Moments of a positive wave function for a hindered plane rotor

(a) A plane rotor has H = −d²/dθ² + V with V = −10 cos θ, on 2π-periodic functions and in units of its rotational constant. E₀ is its lowest energy. Enclose E₀ by the method of Handy and Bessis, with no trial state.
(b) As in (a), with V = −10 cos θ − (1/2) cos 2θ.

Bounds are rounded outwards (lower ones down, upper ones up). Gaps and percentages come from the rounded numbers as printed.

(a) The ground state has no node, so work among states even in θ. With c = cos θ ∈ [−1, 1], V = −10c.

The lowest eigenfunction ψ is positive, so μₙ = (cⁿ, ψ) are moments of a positive measure; set μ₀ = 1. Moving H onto the test function gives Eμₙ = (Hcⁿ, ψ), which fixes each next moment.

Eμ₀ = −10μ₁ gives μ₁ = −E/10. As 1 − c ≥ 0, μ₀ − μ₁ ≥ 0, that is E ≥ −10. As c + 1 ≥ 0, μ₀ + μ₁ ≥ 0, that is E ≤ 10.

Eμ₁ = μ₁ − 10μ₂ gives μ₂ = (E² − E)/100. By Cauchy–Schwarz, μ₀μ₂ − μ₁² ≥ 0, that is E ≤ 0.

Eμ₂ = −2μ₀ + 4μ₂ − 10μ₃ gives μ₃ = (−E³ + 5E² − 4E − 200)/1000. By Cauchy–Schwarz with weight 1 − c, (μ₀ − μ₁)(μ₂ − μ₃) − (μ₁ − μ₂)² ≥ 0, that is −3E³ − 37E² + 140E + 2000 ≥ 0. Its real zeros are near −11.2, −8.3333 and 7.17. It is negative on [−10, −8.34], so E₀ > −8.34. By Cauchy–Schwarz with weight 1 + c, (μ₀ + μ₁)(μ₂ + μ₃) − (μ₁ + μ₂)² ≥ 0, that is −3E³ + 43E² + 60E − 2000 ≥ 0. Its real zero is near −6.205. It is negative on [−6.2, 0], so E₀ < −6.2.

Eμ₃ = −6μ₁ + 9μ₃ − 10μ₄ gives μ₄ = (E⁴ − 14E³ + 49E² + 764E − 1800)/10000. By Cauchy–Schwarz with weight 1 − c², (μ₀ − μ₂)(μ₂ − μ₄) − (μ₁ − μ₃)² ≥ 0, that is −E⁵ + 6E⁴ + 191E³ − 956E² − 9240E + 28000 ≥ 0. Its real zeros are near −10.6, −8.0291 and 2.70. It is negative on [−8.34, −8.03], so E₀ > −8.03. By Cauchy–Schwarz with weight c², μ₂μ₄ − μ₃² ≥ 0, that is −E⁵ + 6E⁴ + 71E³ − 116E² + 40E − 8000 ≥ 0. Its real zeros are near −7.6596, 5.28 and 11.0. It is negative on [−7.65, −6.2], so E₀ < −7.65.

Eμ₄ = −12μ₂ + 16μ₄ − 10μ₅ gives μ₅ = (−E⁵ + 30E⁴ − 273E³ − 1180E² + 15224E − 28800)/100000.

Eμ₅ = −20μ₃ + 25μ₅ − 10μ₆ gives μ₆ = (E⁶ − 55E⁵ + 1023E⁴ − 3645E³ − 54724E² + 417400E − 320000)/1000000. As (c + 1)³(1 − c)³ ≥ 0, μ₀ − 3μ₂ + 3μ₄ − μ₆ ≥ 0, that is −E⁶ + 55E⁵ − 723E⁴ − 555E³ + 39424E² − 158200E + 780000 ≥ 0. Its real zeros are near −7.90684, 9.47, 16.6 and 34.4. It is negative on [−8.03, −7.907], so E₀ > −7.907. As (c + 1)²(1 − c)⁴ ≥ 0, μ₀ − 2μ₁ − μ₂ + 4μ₃ − μ₄ − 2μ₅ + μ₆ ≥ 0, that is E⁶ − 35E⁵ + 323E⁴ − 785E³ − 26024E² + 230520E + 636000 ≥ 0. Its real zeros are near −7.73645, −2.27, 10.7 and 24.0. It is negative on [−7.736, −7.65], so E₀ < −7.736.

So −7.907 ≤ E₀ ≤ −7.736, a gap of 7.9% of the zero-point energy (2.17). Numerically (uncertified) E₀ ≈ −7.8283. On the same scale the lower bounds −10.000, −8.340, −8.030 and −7.907 miss it by 100%, 24%, 9.3% and 3.6%, and the upper bounds 10.000, 0.000, −6.200, −7.650 and −7.736 by 822%, 361%, 75%, 8.2% and 4.3%.

(b) With c = cos θ ∈ [−1, 1], V = −c² − 10c + 1/2.

The lowest eigenfunction ψ is positive, so μₙ = (cⁿ e^c, ψ) are moments of a positive measure; set μ₀ = 1. Moving H onto the test function gives Eμₙ = (H(cⁿ e^c), ψ), which fixes each next moment.

Eμ₀ = −μ₀/2 − 9μ₁ gives μ₁ = (−2E − 1)/18. As 1 − c ≥ 0, μ₀ − μ₁ ≥ 0, that is E ≥ −9.5. As c + 1 ≥ 0, μ₀ + μ₁ ≥ 0, that is E ≤ 8.5.

Eμ₁ = −2μ₀ + μ₁/2 − 7μ₂ gives μ₂ = (4E² − 73)/252. As (c + 1)(1 − c) ≥ 0, μ₀ − μ₂ ≥ 0, that is 325 − 4E² ≥ 0. Its real zeros are near −9.0139 and 9.01. It is negative on [−9.5, −9.02], so E₀ > −9.02. By Cauchy–Schwarz, μ₀μ₂ − μ₁² ≥ 0, that is 2E² − 7E − 166 ≥ 0. Its real zeros are near −7.5270 and 11.0. It is negative on [−7.52, 8.5], so E₀ < −7.52.

Eμ₂ = −2μ₀ − 4μ₁ + 7μ₂/2 − 5μ₃ gives μ₃ = (−8E³ + 28E² + 370E − 1407)/2520. By Cauchy–Schwarz with weight 1 − c, (μ₀ − μ₁)(μ₂ − μ₃) − (μ₁ − μ₂)² ≥ 0, that is 8E⁴ + 28E³ − 1286E² − 5803E + 18159 ≥ 0. Its real zeros are near −10.1, −8.20134, 2.17 and 12.6. It is negative on [−9.02, −8.202], so E₀ > −8.202. By Cauchy–Schwarz with weight 1 + c, (μ₀ + μ₁)(μ₂ + μ₃) − (μ₁ + μ₂)² ≥ 0, that is 8E⁴ − 196E³ + 618E² + 12397E − 73037 ≥ 0. Its real zeros are near −7.9911 and 15.6. It is negative on [−7.99, −7.52], so E₀ < −7.99.

Eμ₃ = −6μ₁ − 6μ₂ + 17μ₃/2 − 3μ₄ gives μ₄ = (16E⁴ − 192E³ − 744E² + 12464E − 13479)/15120. By Cauchy–Schwarz with weight 1 − c², (μ₀ − μ₂)(μ₂ − μ₄) − (μ₁ − μ₃)² ≥ 0, that is 32E⁶ − 624E⁵ − 4208E⁴ + 97816E³ + 90594E² − 3828175E + 2492502 ≥ 0. Its real zeros are near −9.33, −8.152733, 0.669 and 18.0. It is negative on [−8.202, −8.1528], so E₀ > −8.1528. By Cauchy–Schwarz with weight c², μ₂μ₄ − μ₃² ≥ 0, that is 32E⁶ − 624E⁵ − 1328E⁴ + 47416E³ − 43086E² − 356455E − 254778 ≥ 0. Its real zeros are near −8.140439, −1.66, −0.925, 4.28, 8.59 and 17.4. It is negative on [−8.1404, −7.99], so E₀ < −8.1404.

Eμ₄ = −12μ₂ − 8μ₃ + 31μ₄/2 − μ₅ gives μ₅ = (−32E⁵ + 880E⁴ − 3696E³ − 56440E² + 377822E − 177657)/30240. As (1 − c)⁵ ≥ 0, μ₀ − 5μ₁ + 10μ₂ − 10μ₃ + 5μ₄ − μ₅ ≥ 0, that is 32E⁵ − 720E⁴ + 2736E³ + 50440E² − 280782E + 162747 ≥ 0. Its real zeros are near −8.145964, 0.660 and 4.93. It is negative on [−8.1528, −8.146], so E₀ > −8.146. As (c + 1)(1 − c)⁴ ≥ 0, μ₀ − 3μ₁ + 2μ₂ + 2μ₃ − 3μ₄ + μ₅ ≥ 0, that is −32E⁵ + 784E⁴ − 2736E³ − 50344E² + 321998E − 112791 ≥ 0. Its real zeros are near −8.144638, 0.372, 8.05, 10.6 and 13.6. It is negative on [−8.1446, −8.1404], so E₀ < −8.1446.

So −8.14600 ≤ E₀ ≤ −8.14460, a gap of 0.060% of the zero-point energy (2.35). Numerically (uncertified) E₀ ≈ −8.145242. On the same scale the lower bounds −9.50000, −9.02000, −8.20200, −8.15280 and −8.14600 miss it by 58%, 37%, 2.4%, 0.32% and 0.032%, and the upper bounds 8.50000, −7.52000, −7.99000, −8.14040 and −8.14460 by 708%, 27%, 6.6%, 0.21% and 0.027%.